SU(2) electrons at fillings 1/5, 3/5 and 3/2 of graphene's N = 2 Landau level, near a stronger dielectric

Electrons with two degenerate flavours on the infinite plane are confined to graphene's N = 2 Landau level, with ν particles per flux quantum. Lengths are in magnetic lengths ℓ, and energies in e²/ℓ. A half-space with 3 times the host's permittivity begins at distance 0.6, which gives each unit charge an image −0.5. The pair potential is v(r) = 1/r − 0.5/√(r² + 1.44), with transform v̂(k) = 2π(1 − 0.5 exp(−1.2k))/k. The level's form factor is F = 1 − (3/4)x + (1/16)x², with x = k². We bound ε, the least interaction energy per particle less the uniform mean field, over all flavour states, in this projected model.

Bounds are rounded outwards: lower ones and their terms down, and upper ones (the trial states' energies) up. Gaps and percentages come from the printed numbers.

The guiding centres Rⱼ have a structure factor s = ⟨|Σⱼ exp(ik·Rⱼ)|²⟩/N ≥ 0, averaged over angles and without the mean density's peak. Write x = k² and [f] = ∫s f exp(−x/2) dx. A particle has on average aₘ = 2ν − 2(−1)ᵐ + [Lₘ] ≥ 0 partners of relative angular momentum m, with Laguerre's Lₘ(x). Swapping a pair's flavours gives −(−1)ᵐ, so the SU(2) generators' structure factor, also nonnegative, has moments [Lₘ]′ = 3 − (3/2)aₘ for even m and −3 + (1/2)aₘ for odd m. Pairs of holes can't be negative in number either, so aₘ ≥ 12 − 12/ν for odd m and 4 − 4/ν for even m. With U = (1 − (3/4)x + (1/16)x²)² v̂/(4π), ε = ε₀ + [U]/2, where ε₀ = −½∫U exp(−x/2) dx = −0.25349, rounded down. Since s ≥ 0, any W ≤ U has [W] ≤ [U], and any Y ≥ 0 has [Y] ≥ 0. A certificate is a W whose moment the constraints bound from below. Interval arithmetic proves each inequality for all x > 0.

ν = 1/5.
W = 0.1077L₀ + 0.02625L₁ + 0.0612L₂ + 0.05005L₃ + 0.02555L₄ + 0.00515L₅ = 0.2759 − 0.42675x + 0.41615x²/2 − 0.20375x³/6 + 0.0513x⁴/24 − 0.00515x⁵/120 ≤ U
Y = 0.0004L₀ − 0.0001L₁ + 0.0002L₂ − 0.0001L₃ + 0.0001L₄ − 0.0001L₅ = 0.0004 + 0.0001x − 0.0005x²/2 + 0.0007x³/6 − 0.0004x⁴/24 + 0.0001x⁵/120 ≥ 0

x | 0.5 | 1 | 1.5 | 2.5 | 4 | 5.7 | 9.5 | 13.8
U | 0.2281 | 0.0415 | 0.0001 | 0.0686 | 0.2387 | 0.3151 | 0.0376 | 0.8718
W | 0.1104 | 0.0254 | −0.0002 | 0.0582 | 0.2280 | 0.3131 | −0.0252 | 0.8098
Y | 0.0004 | 0.0004 | 0.0003 | 0.0003 | 0.0009 | 0.0019 | 0.0075 | 0.0734

So [W] − [Y]′ = 0.223 − 0.5518ν + 0.1083a₀ + 0.0263a₁ + 0.0615a₂ + 0.0501a₃ + 0.0257a₄ + 0.0052a₅, and ε ≥ −0.25349 + 0.05632 = −0.19717.

ν = 3/5. No short certificate was found that gains much.

ν = 3/2.
W = 0.05247L₀ − 0.000005L₁ + 0.034295L₂ + 0.028295L₃ + 0.013675L₄ + 0.000845L₅ = 0.129575 − 0.212395x + 0.20968x²/2 − 0.091445x³/6 + 0.0179x⁴/24 − 0.000845x⁵/120 ≤ U
Y = 0.00002L₀ − 0.00001L₁ + 0.00001L₂ − 0.00001L₃ + 0.00001L₄ − 0.00001L₅ = 0.00001 + 0.00003x − 0.00006x²/2 + 0.00007x³/6 − 0.00004x⁴/24 + 0.00001x⁵/120 ≥ 0

x | 0.5 | 1 | 1.6 | 2.4 | 4 | 9.2 | 9.6 | 15
U | 0.2281 | 0.0415 | 0.0006 | 0.0576 | 0.2387 | 0.0605 | 0.0309 | 1.867
W | 0.0477 | 0.0075 | 0.0005 | 0.0372 | 0.1657 | 0.0603 | 0.0291 | 1.505
Y | 0.00002 | 0.00002 | 0.00002 | 0.00002 | 0.0001 | 0.0004 | 0.0005 | 0.0120

So [W] − [Y]′ = 0.004275 + 0.0525(a₀ − 4/3) + 0.03431(a₂ − 4/3) + 0.0283(a₃ − 4) + 0.01369(a₄ − 4/3) + 0.00085(a₅ − 4), and ε ≥ −0.25349 + 0.00213 = −0.25136.

Upper bounds come from Hartree–Fock states with full flavours and one partly filled. Uniform occupation f of a flavour gives its particles fε₀.

State | ν = 1/5 | ν = 3/5 | ν = 3/2
uniform occupation | −0.0506 | −0.1520 | −0.2112
stripes | −0.1518 (period 5.5) | −0.2119 (period 5.6) | −0.2369 (period 5.6)
triangular Wigner crystal | −0.1744 | −0.1992 (of holes) | −0.2289
triangular crystal of 2-particle bubbles | −0.1487 | −0.2161 (of holes) | −0.2357
triangular crystal of 3-particle bubbles | −0.0969 | −0.2106 (of holes) | −0.2361
triangular crystal of 4-particle bubbles | – | −0.1987 (of holes) | −0.2339

Optimized lower bounds follow, first from the pair constraints up to a given m, and last with one group of them left out.

Constraints | ν = 1/5 | ν = 3/5 | ν = 3/2 | Time
s ≥ 0 alone | −0.2535 | −0.2535 | −0.2535 | –
m ≤ 1 | −0.2535 | −0.2535 | −0.2535 | 0.08 s
m ≤ 3 | −0.2308 | −0.2535 | −0.2531 | 0.09 s
m ≤ 5 | −0.1949 | −0.2535 | −0.2514 | 0.1 s
m ≤ 7 | −0.1926 | −0.2533 | −0.2511 | 0.1 s
m ≤ 11 | −0.1926 | −0.2533 | −0.2510 | 0.3 s
m ≤ 15 | −0.1924 | −0.2533 | −0.2510 | 0.4 s
m ≤ 19 | −0.1923 | −0.2532 | −0.2510 | 0.4 s
m ≤ 19 without aₘ ≥ 0 | −0.2535 | −0.2535 | −0.2510 | –
m ≤ 19 without the flavour channel | −0.1923 | −0.2532 | −0.2510 | –
m ≤ 19 without hole pairs | – | – | −0.2535 | –

With gaps relative to the best trial energy:
At ν = 1/5, −0.1923 ≤ ε ≤ −0.1744 (10%); at maximal polarization, the pair constraints of the one partly filled flavour give ε ≥ −0.1920.
At ν = 3/5, −0.2532 ≤ ε ≤ −0.2161 (17%); at maximal polarization, the pair constraints of the one partly filled flavour give ε ≥ −0.2377.
At ν = 3/2, −0.2510 ≤ ε ≤ −0.2369 (6.0%); at maximal polarization, the pair constraints of the one partly filled flavour give ε ≥ −0.2506.

The first amplitudes at the relaxations' optima are uncertified, and 0 means under 0.0005. They're left out for ν = 3/5.

m | 0 | 1 | 2 | 3 | 4 | 5 | 6 | 7
pseudopotential Vₘ | 0.359 | 0.237 | 0.247 | 0.212 | 0.170 | 0.133 | 0.116 | 0.104
ν = 1/5: aₘ with pair constraints | 0 | 0 | 0 | 0 | 0 | 0 | 0 | 0
in the best trial state | 0 | 0.01 | 0 | 0.17 | 0 | 0.70 | 0 | 1.39
ν = 3/2: aₘ with pair constraints | 1.33 | 4.61 | 1.33 | 4.00 | 1.33 | 4.56 | 2.69 | 4.00